The vorticity at which a superconducting ring nucleates in a non-uniform field

The linearized Ginzburg–Landau operator H = (−i∇ − A)² acts on the continuum ring 1/2 < r < 1, with ψ = 0 at r = 1/2 and ∂ψ/∂r = 0 at r = 1. The field is B = 8 − 16r², in the hole too, plus a line of 2/3 flux quanta at the centre, so A_φ = (2/3)/r + 4r − 4r³. Which angular factor e^(imφ) has the lowest level E, and what is E?

Bounds are rounded outwards (lower ones down, upper ones up). Gaps come from the printed numbers.

The enclosed flux is Φ = 2/3 + 4r² − 4r⁴ quanta, and sector m has the potential (m − Φ)²/r². Since 2/3 ≤ Φ ≤ 5/3, any m < 0 or m > 2 has a higher potential everywhere than the nearer of those two, and can't be lowest. Put r = 1/2 + ½x and call the radial function f(x). For f > 0 obeying the boundary conditions, a sector's lowest level lies within the range of Hf/f (Barta). When its numerator and denominator are expanded in x^j(1 − x)^(n − j), with n the larger degree, Hf/f is a weighted mean of the ratios of their coefficients. Numerical solutions suggest separating the sectors at 7.9.

m = 1: Hf = [−(144 + 288x + 144x²)f″ − (144 + 144x)f′ + (25 + 120x + 84x² − 264x³ − 282x⁴ + 72x⁵ + 180x⁶ + 72x⁷ + 9x⁸)f]/(36 + 72x + 36x²), with f′(1) = 0.
  f = x(192 − 96x + 7x² − 4x³ − 7x⁴ + 5x⁵), f′ = 192 − 192x + 21x² − 16x³ − 35x⁴ + 30x⁵,
  Hf/f = (54048 + 67728x + 31999x² − 25036x³ − 51187x⁴ + 12077x⁵ + 26742x⁶ + 444x⁷ − 3558x⁸ − 2994x⁹ − 1125x¹⁰ + 360x¹¹ + 297x¹² + 45x¹³)/(6912 + 10368x + 252x² − 3096x³ − 288x⁴ − 468x⁵ + 108x⁶ + 180x⁷).
The ratios are 54048/6912 ≈ 7.82, 770352/100224 ≈ 7.69, 5060479/663804 ≈ 7.62, 20254729/2660796 ≈ 7.61, 55002878/7205652 ≈ 7.63, 106789745/13927104 ≈ 7.67, 152222920/19770084 ≈ 7.70, 161079104/20870928 ≈ 7.72, 126462256/16384284 ≈ 7.72, 72789464/9444672 ≈ 7.71, 29906176/3884832 ≈ 7.70, 8326224/1079460 ≈ 7.71, 1410656/181584 ≈ 7.77, 109840/13968 ≈ 7.86, all below 7.9.

m = 0: Hf = [−(144 + 288x + 144x²)f″ − (144 + 144x)f′ + (289 + 408x − 60x² − 552x³ − 354x⁴ + 72x⁵ + 180x⁶ + 72x⁷ + 9x⁸)f]/(36 + 72x + 36x²).
  f = x(2 − x), f′ = 2 − 2x,
  Hf/f = (1154 + 1103x − 528x² − 1044x³ − 156x⁴ + 498x⁵ + 288x⁶ − 36x⁷ − 54x⁸ − 9x⁹)/(72 + 108x − 36x³).
The ratios are 1154/72 ≈ 16.03, 11489/756 ≈ 15.20, 49840/3456 ≈ 14.42, 123080/9036 ≈ 13.62, 189664/14904 ≈ 12.73, 188192/16092 ≈ 11.69, 120064/11376 ≈ 10.55, 47936/5076 ≈ 9.44, 11200/1296 ≈ 8.64, 1216/144 ≈ 8.44, all above 7.9.

m = 2: Hf = [−(144 + 288x + 144x²)f″ − (144 + 144x)f′ + (49 − 168x + 228x² + 24x³ − 210x⁴ + 72x⁵ + 180x⁶ + 72x⁷ + 9x⁸)f]/(36 + 72x + 36x²).
  f = x(94 − 47x + 4x² − 16x³ + 14x⁴ − 3x⁵), f′ = 94 − 94x + 12x² − 64x³ + 70x⁴ − 18x⁵,
  Hf/f = (28222 + 27985x + 48532x² − 50812x³ − 38470x⁴ + 26139x⁵ + 16008x⁶ + 1608x⁷ − 5982x⁸ − 1377x⁹ + 1188x¹⁰ + 324x¹¹ − 90x¹² − 27x¹³)/(3384 + 5076x + 144x² − 1980x³ − 504x⁴ + 324x⁵ + 288x⁶ − 108x⁷).
The ratios are 28222/3384 ≈ 8.34, 394871/49068 ≈ 8.05, 2585668/325008 ≈ 7.96, 10401542/1302444 ≈ 7.99, 28458100/3523896 ≈ 8.08, 55575438/6798276 ≈ 8.17, 79351392/9621792 ≈ 8.25, 83652432/10116540 ≈ 8.27, 65059392/7903008 ≈ 8.23, 36911968/4531536 ≈ 8.15, 14899136/1854432 ≈ 8.03, 4074112/513144 ≈ 7.94, 681728/86112 ≈ 7.92, 53248/6624 ≈ 8.04, all above 7.9.

So the ground state has m = 1. Polynomials fitted to flatten Hf/f about the numerical energies, checked exactly, for it and for m = 2, which lies about 0.339 higher:
degree | E ≥ | E ≤ | m = 2 level ≥ | ≤ | E's gap/splitting | seconds
3 | 7.5 | 8.7 | 7.3 | 9.8 | 3.5 | 0.009
4 | 7.4 | 8.6 | 7.4 | 9.7 | 3.5 | 0.01
6 | 7.692 | 7.778 | 7.96 | 8.20 | 0.25 | 0.02
8 | 7.73349 | 7.73394 | 8.0689 | 8.0773 | 0.0013 | 0.03
11 | 7.7337101 | 7.7337174 | 8.072947 | 8.073036 | 2.2e-5 | 0.04
15 | 7.733713682 | 7.733713702 | 8.07299054 | 8.07299070 | 5.9e-8 | 0.06

The candidate sectors' lowest levels are about 10.219 (m = 0), 7.734 (m = 1) and 8.073 (m = 2).

The lowest sector as B is scaled, with the flux line fixed:
factor | m | lower | upper
0.3 | 1 | 7.4378 | 7.4379
0.55 | 1 | 7.4482 | 7.4483
0.85 | 1 | 7.6006 | 7.6007
1 | 1 | 7.7337 | 7.7338
1.1 | 1 | 7.8432 | 7.8433